Energy bounds for the spin-½ transverse-field Ising chain with nickel-mean bonds

An infinite chain has spins Sₙ of length ½ (ħ = 1). A bond of type A adds −0.25 SˣₙSˣₙ₊₁ to H, and one of type B adds −SˣₙSˣₙ₊₁. Each site adds −0.5 Sᶻₙ. The letters are those of the infinite word that A → ABBB, B → A generates. Bound the ground-state energy per site, e.

Bounds are rounded outwards (lower ones down, upper ones up). Gaps come from the printed bounds.

The word begins ABBBAAAABBBABBBABBBABBBA. The letter counts transform by [[1, 1], [3, 0]], with leading eigenvalue (1 + √13)/2, so A and B have frequencies (−1 + √13)/6 and (7 − √13)/6. Counting longer words in the substituted ones gives theirs likewise. Share each term equally among the windows of three spins that hold it. H is the sum of the windows' operators, so e is at least the mean of their lowest levels.

bonds | frequency | operator | lowest level
AA | (−5 + 2√13)/9 | −0.125 Sˣ₁Sˣ₂ − 0.125 Sˣ₂Sˣ₃ − (1/6) Sᶻ₁ − (1/6) Sᶻ₂ − (1/6) Sᶻ₃ | −0.2559
AB | (7 − √13)/18 | −0.125 Sˣ₁Sˣ₂ − 0.5 Sˣ₂Sˣ₃ − (1/6) Sᶻ₁ − (1/6) Sᶻ₂ − (1/6) Sᶻ₃ | −0.2951
BA | (7 − √13)/18 | −0.5 Sˣ₁Sˣ₂ − 0.125 Sˣ₂Sˣ₃ − (1/6) Sᶻ₁ − (1/6) Sᶻ₂ − (1/6) Sᶻ₃ | −0.2951
BB | (7 − √13)/9 | −0.5 Sˣ₁Sˣ₂ − 0.5 Sˣ₂Sˣ₃ − (1/6) Sᶻ₁ − (1/6) Sᶻ₂ − (1/6) Sᶻ₃ | −0.3395

So e ≥ −0.3023.

From above, cut the chain into blocks in symmetrized ground states, so that cut bonds average to zero. For example, open blocks have ground energies −0.504 for A, −0.559 for B, −1.012 for AAA, −1.067 for AAB, −1.128 for ABB, −1.123 for BAB and −1.190 for BBB. Optimized cuts give e ≤ −0.272 for blocks of up to 2 spins, −0.2864 for 4, −0.2867 for 6, −0.28712 for 8, −0.28722 for 10, −0.28731 for 12 and −0.28738 for 14. With up to six, the main blocks are BBB (28% of the spins), BBBAA (21%) and AABBB (19%). After 8 substitutions A and B become blocks of 1159 and 508 spins that tile the chain with the frequencies of A and B. On them, matrix-product states of bond dimension 16 have energies of at most −333.2169 and −146.3262, so the mean energy over the mean length gives e ≤ −0.28770.

In the optimized lower bounds below, each window may pass to the next any operator on their common spins, which can beat the shares printed above. A gap is the distance to −0.28770, as a fraction of |e| ≈ 0.28770.

spins | words | equal shares | gap | optimized | gap | time
3 | 4 | −0.3023 | 5.1% | −0.2957 | 2.8% | 0.09 s
4 | 7 | −0.299 | 3.9% | −0.2908 | 1.1% | 0.2 s
5 | 9 | −0.2959 | 2.9% | −0.28840 | 0.24% | 0.4 s
6 | 10 | −0.2944 | 2.3% | −0.28802 | 0.11% | 3 s

Hence −0.28802 ≤ e ≤ −0.28770. The lower bound comes from the optimized windows of six spins in this table, by a separate certificate that is not printed.